Building the Kantorovich potential of three dipoles on 7 sites of a triangular lattice

A finite lattice model has three dipoles, at most one per site. Along two unit vectors at 60°, the sites are A (1,0), B (2,0), C (3,0), D (1,1), E (2,1), F (0,2), G (1,2):

  A B C
   D E
  F G

The dipolar pair energy 216/r³ is rounded to w = 216, 42, 27, 12 at squared distances r² = 1, 3, 4, 7. The mean occupations are ρ = A 0.1, B 0.5, C 0.9, D 0.3, E 0.9, F 0.1, G 0.2. A plan is a mixture of configurations (lists of occupied sites) with these means, and V is the least mean repulsion of any plan. No quantum state with these occupations has less.

The pair energies are
    B   C   D   E   F   G
A 216  27 216  42  42  27
B     216 216 216  27  42
C          42 216  12  27
D             216 216 216
E                  42 216
F                     216

Given any potential u on the sites, call a configuration's repulsion minus its sum of u its net energy. If c is the lowest of the 35 net energies, averaging gives V ≥ c + Σ u_i ρ_i. Start from the Hartree potential Σ_{j≠i} w_ij ρ_j, rounded: u = A 245, B 486, C 324, D 427, E 419, F 174, G 329. The lowest is BCG, with c = 285 − 486 − 324 − 329 = −854, so V ≥ −854 + 1147.5 = 293.5.

If every lowest configuration has at most k dipoles in a set S, but ρ(S) > k, raising u on S by δ gains δ(ρ(S) − k), until a fuller configuration ties. Each step scans many sets for an S with a large gain. It lists the configurations that are lowest, then one that ties with them soonest and its present net energy.
1. S = CE has ρ = 1.8 but gets 1 from BCG. ACE has 2 there, at 285 − 245 − 324 − 419 = −703, so δ = 151. Now u = (245, 486, 475, 427, 570, 174, 329), c = −1005, V ≥ 414.3.
2. S = BCE has ρ = 2.3 but gets 2 from ACE, BCG. BCE has 3 there, at 648 − 486 − 475 − 570 = −883, so δ = 122. Now u = (245, 608, 597, 427, 692, 174, 329), c = −1249, V ≥ 450.9.
3. S = EFG has ρ = 1.2 but gets 1 from ACE, BCE, BCG. CEF has 2 there, at 270 − 597 − 692 − 174 = −1193, so δ = 56. Now u = (245, 608, 597, 427, 748, 230, 385), c = −1305, V ≥ 462.1.
4. S = EG has ρ = 1.1 but gets 1 from ACE, BCE, BCG, CEF. CEG has 2 there, at 459 − 597 − 748 − 385 = −1271, so δ = 34. Now u = (245, 608, 597, 427, 782, 230, 419), c = −1339, V ≥ 465.5.
5. S = D has ρ = 0.3 but gets none from ACE, BCE, BCG, CEF, CEG. CDE has 1 there, at 474 − 597 − 427 − 782 = −1332, so δ = 7. Now u = (245, 608, 597, 434, 782, 230, 419), c = −1339, V ≥ 467.6.
6. S = ABDEFG has ρ = 2.1 but gets 2 from ACE, BCE, BCG, CDE, CEF, CEG. BEF has 3 there, at 285 − 608 − 782 − 230 = −1335, so δ = 4. Now u = (249, 612, 597, 438, 786, 234, 423), c = −1347, V ≥ 468.

The lowest configurations can now be mixed into ρ, and such a plan attains the bound:
probability | configuration | repulsion | sum of u
0.3 | BCE | 216 + 216 + 216 = 648 | 1995
0.3 | CDE | 42 + 216 + 216 = 474 | 1821
0.1 | ACE | 27 + 42 + 216 = 285 | 1632
0.1 | BCG | 216 + 42 + 27 = 285 | 1632
0.1 | BEF | 216 + 27 + 42 = 285 | 1632
0.1 | CEG | 216 + 27 + 216 = 459 | 1806
Hence V = 0.3·648 + 0.3·474 + 0.1·285 + 0.1·285 + 0.1·285 + 0.1·459 = 468, which is 105.78 below the mean field, Σ_{i<j} w_ij ρ_i ρ_j = 573.78. Relative to that 105.78, the gap was 165% initially, 51% after step 1, 5.6% after step 3 and 0.38% after step 5.

A state with this density exceeds V by its mean net energy above c. The next configurations are ACG (159 above), BCF (159 above), BDE (159 above), ABE (174 above), AEG (174 above) and BCD (174 above), which ties with one other. So any state with this density, quantum or classical, whose repulsion is at most 483.9 has at least 90% of its probability on the eight lowest ones.